Critical couplings of the finite-range well 1 − ln r in two dimensions, from Birman–Schwinger traces

In the continuum in two dimensions, H = −∇² − g v(r) (ħ = 1, mass ½), with v(r) = 1 − ln r for r < 1 and v = 0 beyond. Bound states with |m| = 1 appear at couplings g₁ < g₂ < …. Bound the first two from the sums Tₙ = Σⱼ gⱼ⁻ⁿ, then repeat for |m| = 2 and for |m| = 3.

Bounds are rounded outwards (lower ones down, upper ones up). Percentages come from the printed numbers.

At zero energy the radial function is r f, with f″ + 3f′/r = −g v f and f(0) = 1. It joins 1/r at r = 1 when the Jost function D(g) = f(1) + f′(1)/2 vanishes. In f = Σ(−g)ⁿfₙ, with f₀ = 1, the step from v fₙ to fₙ₊₁ turns r^p into r^(p+2)/((p + 2)(p + 4)). Logarithms follow by differentiating in p. With D = Σ(−g)ⁿdₙ, so that dₙ₊₁ = ∫₀¹ r v fₙ dr/2:

v f₀ = 1 − ln(r)
f₁ = 7r²/32 − r² ln(r)/8
d₁ = 1/4 + 1/8 = 3/8 = 0.375
v f₁ = 7r²/32 − 11r² ln(r)/32 + r² ln²(r)/8
f₂ = 455r⁴/27648 − 43r⁴ ln(r)/2304 + r⁴ ln²(r)/192
d₂ = 7/256 + 11/1024 + 1/512 = 41/1024 ≈ 0.04003906
v f₂ = 455r⁴/27648 − 971r⁴ ln(r)/27648 + 55r⁴ ln²(r)/2304 − r⁴ ln³(r)/192
f₃ = 13343r⁶/21233664 − 941r⁶ ln(r)/884736 + 131r⁶ ln²(r)/221184 − r⁶ ln³(r)/9216
d₃ = 455/331776 + 971/1990656 + 55/497664 + 1/82944 = 1315/663552 ≈ 0.001981759
d₄ = 4249/75497472, d₅ ≈ 1.034455×10⁻⁶, d₆ ≈ 1.329807×10⁻⁸

Decimals are shown rounded, and later steps use unrounded values. D is the determinant Π(1 − g/gⱼ) of a positive kernel, so T₁ = d₁, T₂ = d₁T₁ − 2d₂, and so on by Newton's identities:

T₂ = 9/64 − 41/512 = 31/512 ≈ 0.06054688
T₃ = 93/4096 − 123/8192 + 1315/221184 = 377/27648 ≈ 0.01363571
T₄ = 377/73728 − 1271/524288 + 1315/1769472 − 4249/18874368 = 181601/56623104 ≈ 0.003207189
T₅ ≈ 0.0007607916, T₆ ≈ 0.0001808072

Positivity means Tₙ^(−1/n) < g₁ < Tₙ₋₁/Tₙ. By Bonferroni's inequalities, the first zero of D cut off at order n is a lower bound for odd n and an upper one for even n. A validated node count gives 4.2054213 < g₁ < 4.2054214, and brackets give each printed bound's relative error, from the middle of that interval.

n | Tₙ^(−1/n) | Tₙ₋₁/Tₙ | zero at order n
1 | 2.66 (37%) | none | 2.66 (37%)
2 | 4.06 (3.5%) | 6.20 (47%) | none
3 | 4.185 (0.49%) | 4.45 (5.8%) | 4.09 (2.7%)
4 | 4.2021 (0.079%) | 4.252 (1.1%) | 4.216 (0.25%)
5 | 4.20481 (0.015%) | 4.216 (0.25%) | 4.20487 (0.013%)
6 | 4.20530 (0.0029%) | 4.2078 (0.057%) | 4.205444 (0.00054%)

Four traces also define a 2×2 Ritz problem, (T₁ − gT₂)(T₃ − gT₄) = (T₂ − gT₃)², or g² − 45.69318g + 175.3909 = 0. Its roots G₁ ≈ 4.23005 and G₂ ≈ 41.463 give g₁ ≤ 4.231, 1.8 times closer than T₃/T₄, and g₂ ≤ 41.5. Taking G₂⁻⁴ ≈ 3.38×10⁻⁷ out of T₄ raises that trace's bound from 4.20212 to g₁ ≥ 4.20223, which removes 3.3% of its error. Taking G₁⁻² ≈ 0.055887 out of T₂ gives g₂ ≥ 14.6, which is 19% below the node count's g₂ ≈ 17.925.

For |m| = 2, the divisor is (p + 2)(p + 6) and D = f(1) + f′(1)/4:
v f₀ = 1 − ln(r)
f₁ = 5r²/36 − r² ln(r)/12
d₁ = 1/8 + 1/16 = 3/16 = 0.1875
v f₁ = 5r²/36 − 2r² ln(r)/9 + r² ln²(r)/12
f₂ = 277r⁴/36864 − 41r⁴ ln(r)/4608 + r⁴ ln²(r)/384
d₂ = 5/576 + 1/288 + 1/1536 = 59/4608 ≈ 0.01280382
d₃ = 7273/15925248, d₄ ≈ 0.00001002508
T₂ = 9/256 − 59/2304 = 11/1152 ≈ 0.009548611
T₃ = 11/6144 − 59/24576 + 7273/5308416 = 4033/5308416 ≈ 0.0007597370
T₄ = 4033/28311552 − 649/5308416 + 7273/84934656 − 4257383/106168320000 ≈ 0.00006572221
Then g² − 100.6539g + 1018.253 = 0, so 11.107 ≤ g₁ ≤ 11.41 and, from T₂, 23.1 ≤ g₂ ≤ 89.3.

For |m| = 3, the divisor is (p + 2)(p + 8) and D = f(1) + f′(1)/6:
v f₀ = 1 − ln(r)
f₁ = 13r²/128 − r² ln(r)/16
d₁ = 1/12 + 1/24 = 1/8 = 0.125
v f₁ = 13r²/128 − 21r² ln(r)/128 + r² ln²(r)/16
f₂ = 2191r⁴/512000 − 133r⁴ ln(r)/25600 + r⁴ ln²(r)/640
d₂ = 13/3072 + 7/4096 + 1/3072 = 77/12288 ≈ 0.006266276
d₃ = 57851/331776000, d₄ ≈ 3.112672×10⁻⁶
T₂ = 1/64 − 77/6144 = 19/6144 ≈ 0.003092448
T₃ = 19/49152 − 77/98304 + 57851/110592000 = 1747/13824000 ≈ 0.0001263744
T₄ ≈ 0.0000157968027 − 0.0000193781323 + 0.0000217959557 − 0.0000124506892 ≈ 5.763937×10⁻⁶
Then g² − 177.8068g + 3361.900 = 0, so 20.41 ≤ g₁ ≤ 21.51 and, from T₃, 33.8 ≤ g₂ ≤ 157.

In these two cases node counts give g₁ ≈ 11.157 and 20.626, and g₂ ≈ 30.946 and 46.586, so g₂/g₁ goes from 4.26 to 2.77 and 2.26. Bargmann's 1/T₁ now falls short of g₁ by 52% and 61%, and T₂^(−1/2) by 8.3% and 13%. These intervals don't order the second |m| = 1 level and the first |m| = 3 level, which the node count puts at g ≈ 17.925 and 20.626.